Ground state of a quantum graph with four independent loops and one Dirichlet end

The wires are CO of length 2; CF, DE of length 3; AB, AC, AD, BD, BE, DF, EF of length 6. On each, the Hamiltonian is −d²/dx². At an end marked O, ψ = 0. At the vertices A to F, ψ is continuous and its outgoing slopes add up to zero. Bound the lowest level λ₁.

Bounds are rounded outwards (lower ones down, upper ones up), and the tabulated energies are rounded up. Gaps come from the printed bounds.

The total length is 50, and cutting CO would isolate a part from O, so rearrangement onto an interval with one free end gives λ₁ ≥ π²/10000 ≥ 0.000986.

The torsion function w solves −w″ = 1. Its vertex values, named after the vertices, obey Σ(own − neighbour's)/ℓ = Σℓ/2, summed over a vertex's wires, of lengths ℓ:

3A − B − C − D = 54
−A + 3B − D − E = 54
−A + 6C − 2F = 33
−A − B + 5D − 2E − F = 63
−B − 2D + 4E − F = 45
−2C − D − E + 4F = 45

So (A, B, C, D, E, F) = (33623, 38942, 15974, 37151, 37250, 28421)/163.

wire | ℓ | w, with x from the first end | maximum | ∫w | ∫w²
AB | 6 | 33623/163 + 2751x/326 − x²/2 | 238.9 at B | 1353.6 | 305893.8
AC | 6 | 33623/163 − 4905x/326 − x²/2 | 206.3 at A | 930.8 | 150279.5
AD | 6 | 33623/163 + 1077x/163 − x²/2 | 227.9 at D | 1320.6 | 290904.2
BD | 6 | 38942/163 + 381x/326 − x²/2 | 239.6 at x = 381/326 | 1418.5 | 335421.0
BE | 6 | 38942/163 + 207x/163 − x²/2 | 239.7 at x = 207/163 | 1420.3 | 336276.6
CF | 3 | 98 + 8787x/326 − x²/2 | 174.4 at F | 410.8 | 57708.4
DE | 3 | 37151/163 + 555x/326 − x²/2 | 229.4 at x = 555/326 | 686.9 | 157287.6
DF | 6 | 37151/163 − 966x/163 − x²/2 | 227.9 at D | 1224.8 | 251486.6
EF | 6 | 37250/163 − 1965x/326 − x²/2 | 228.5 at E | 1226.7 | 252263.8
CO | 2 | 98 − 48x − x²/2 | 98 at C | 296/3 | 6468.3

For a positive function, the least value of −w″/w is a lower bound (Barta), so λ₁ ≥ 1/max w ≥ 0.004171. As a trial state, w gives λ₁ ≤ ∫w/∫w² ≈ 10091.7/2143990, at most 0.004707.

A bound on λ₂ comes from the trace of the Green function. Between vertices it is the inverse R of the conductance matrix, and 163R has the lower triangle

A: 932
B: 776 1154
C: 326 326 326
D: 716 848 326 974
E: 680 860 326 854 1046
F: 512 590 326 620 638 722

Setting ψ = 0 at all vertices lowers no level, and reduces Σ1/λₙ by T = Σℓ(Rᵤᵤ + Rᵤᵥ + Rᵥᵥ)/3 = (17172 + 9504 + 15732 + 17856 + 18360 + 4122 + 8622 + 13896 + 14436 + 652)/489 = 120352/489. It leaves the lowest levels π²/36 and π²/36. So 1/λ₁ ≤ T + 36/π², or λ₁ ≥ 0.004003, and 1/λ₂ ≤ T + 72/π² − 1/0.004707, or λ₂ ≥ 0.0244.

The energy of w is 10091.7/2143990 ≈ 0.004707, and its variance is 50/2143990 − 0.004707² ≈ 1.17×10⁻⁶. Temple's bound is 0.004707 − 1.17×10⁻⁶/(0.0244 − 0.004707), so λ₁ ≥ 0.004647, above Barta's 0.004171. Each further step solves −v″ = w and replaces w by v. The table gives its energy and variance, and Temple's bound both with λ₂ ≥ 0.0244 and with λ₂ ≥ 0.0637, which an exact count of levels proves.

step | upper | variance | lower, with 0.0244 | with 0.0637 | smaller gap/upper | time so far
1 | 0.004707 | 1.17×10⁻⁶ | 0.004647 | 0.004687 | 0.42% | <1 ms
2 | 0.004698676 | 1.92×10⁻⁹ | 0.004698578 | 0.004698643 | 0.00070% | 2 ms
3 | 0.004698651328 | 6.4×10⁻¹² | 0.00469865100 | 0.00469865121 | 2.5×10⁻⁶% | 3 ms